An organic radical with 11 nuclei, in a field

An electron spin 1/2 has H = 100 Sᶻ + Σ A S·I (model values, MHz) with 1 × ³¹P (I = 1/2, A = 50), 3 × ²H (I = 1, A = 8), 4 × ¹H (I = 1/2, A = 1) and 3 × ¹H (I = 1/2, A = −2). Bound the lowest energy E at M = Sᶻ + Σ Iᶻ = −7/2, 1/2 and 7/2.

Bounds are rounded outwards (lower ones down, upper ones up), and the pieces' minima and the coefficients in Hψ/ψ are rounded down. Gains and percentages come from the printed bounds.

A star of bonds has no sign problem, so by Perron–Frobenius each group's total spin K is maximal in the lowest state, K = (1/2, 3, 2, 3/2). Give each a piece A S·K + βSᶻ − μm, with m = Sᶻ + Kᶻ. These sum to H − μM if Σβ = 100 + 3μ, and then E ≥ μM + the sum of their minima. Their lower Breit–Rabi levels are −A/4 − μm − ½√(A²(K+½)² + 2Aβm + β²), or AK/2 ± β/2 − μm in the stretched states m = ±(K+½). With μ = 0, β = (85, 13, 2, 0) gives E ≥ −61.808 − 21.190 − 2.266 − 1.500 = −86.764 at every M.

Barta's bound is E ≥ min Hψ/ψ for any ψ > 0, with the off-diagonal elements made negative. View a group as 2K qubits with n up, and take ψ = Π zⁿ. To the diagonal energy, flip-flops add −Σ|A|z(2K − n)/2 with the electron up, and −Σ|A|n/(2z) with it down.

M = −7/2. The basis state Sᶻ = −1/2, Kᶻ = (1/2, 0, −2, −3/2) gives E ≤ −(100 + 50×1/2 − 1×2 + 2×3/2)/2 = −63. With μ = −3.2 the minima are:
  A = 50, β = 59.8, at m = 0: −12.5 − ½√(50² + 59.8²) ≥ −51.475
  A = 8, β = 36.9, at m = −1/2: −2 − 1.6 − ½√(28² − 295.2 + 36.9²) ≥ −25.109
  A = 1, β = −0.8, at m = −5/2 (stretched): 1 + 0.4 − 8 ≥ −6.600
  A = −2, β = −5.5, at m = −1: 0.5 − 3.2 − ½√(4² − 22 + 5.5²) ≥ −5.163
So E ≥ −51.475 − 25.109 − 6.600 − 5.163 + 11.2 = −77.147. With z = (2.5, 1.7, 0.086, 1), Hψ/ψ is at least:
  electron up, Σn = 3: −80.472 + 87.5n₁ + 10.8n₂ + 0.543n₃, least at (0, 0, 0, 3): −80.472
  electron down, Σn = 4: −26 − 35n₁ − 6.353n₂ − 6.314n₃, least at (1, 3, 0, 0): −80.059
So E ≥ −80.472 by Barta. Diagonalizing 40 states certifies [−70.6362, −70.6361], with ⟨Kᶻ⟩ ≈ (0.43, −0.001, −2.00, −1.50).

M = 1/2. The basis state Sᶻ = −1/2, Kᶻ = (1/2, 3, −1, −3/2) gives E ≤ −(100 + 50×1/2 + 8×3 − 1×1 + 2×3/2)/2 = −75.5. With μ = −0.55 the minima are:
  A = 50, β = 83, at m = 0: −12.5 − ½√(50² + 83²) ≥ −60.949
  A = 8, β = 12, at m = 5/2: −2 + 1.375 − ½√(28² + 480 + 12²) ≥ −19.387
  A = 1, β = 5, at m = −3/2: −0.25 − 0.825 − ½√(2.5² − 15 + 5²) ≥ −3.091
  A = −2, β = −1.65, at m = −1: 0.5 − 0.55 − ½√(4² − 6.6 + 1.65²) ≥ −1.791
So E ≥ −60.949 − 19.387 − 3.091 − 1.791 − 0.275 = −85.493. With z = (2.46, 2.46, 26.7, 1), Hψ/ψ is at least:
  electron up, Σn = 7: −150.94 + 86.5n₁ + 13.84n₂ + 13.85n₃, least at (0, 4, 0, 3): −95.58
  electron down, Σn = 8: −26 − 35.163n₁ − 5.627n₂ − 0.519n₃, least at (1, 6, 1, 0): −95.444
So E ≥ −95.58 by Barta. Diagonalizing 74 states certifies [−80.9056, −80.9055], with ⟨Kᶻ⟩ ≈ (0.46, 2.99, −1.00, −1.50).

M = 7/2. The basis state Sᶻ = −1/2, Kᶻ = (1/2, 3, 2, −3/2) gives E ≤ −(100 + 50×1/2 + 8×3 + 1×2 + 2×3/2)/2 = −77. With μ = 0 the minima are:
  A = 50, β = 85, at m = 0: −12.5 − ½√(50² + 85²) ≥ −61.808
  A = 8, β = 13, at m = 5/2: −2 − ½√(28² + 520 + 13²) ≥ −21.190
  A = 1, β = 2, at m = 3/2: −0.25 − ½√(2.5² + 6 + 2²) ≥ −2.266
  A = −2, β = 0, at m = −2 (stretched): −1.5 + 0 ≥ −1.500
So E ≥ −61.808 − 21.190 − 2.266 − 1.500 = −86.764. With z = (3, 4.3, 42, 1), Hψ/ψ is at least:
  electron up, Σn = 10: −239.2 + 100n₁ + 21.2n₂ + 21.5n₃, least at (0, 6, 1, 3): −90.5
  electron down, Σn = 11: −26 − 33.334n₁ − 4.931n₂ − 0.512n₃, least at (1, 6, 4, 0): −90.968
So E ≥ −90.968 by Barta. Diagonalizing 40 states certifies [−82.2863, −82.2862], with ⟨Kᶻ⟩ ≈ (0.47, 3.00, 2.00, −1.50).

Each bound's distance from the upper end of E's enclosure, relative to that end's gain below the basis state. The last two bounds optimize a log ψ that is quadratic in the n's:
M | gain | pieces | Barta | quadratic, lower | quadratic, upper
−7/2 | 7.6361 | 85% | 129% | −70.74 (1.4%) | −70.6347 (0.018%)
1/2 | 5.4055 | 85% | 271% | −81.03 (2.3%) | −80.9054 (<0.01%)
7/2 | 5.2862 | 85% | 164% | −82.2863 (<0.01%) | −82.2862 (<0.01%)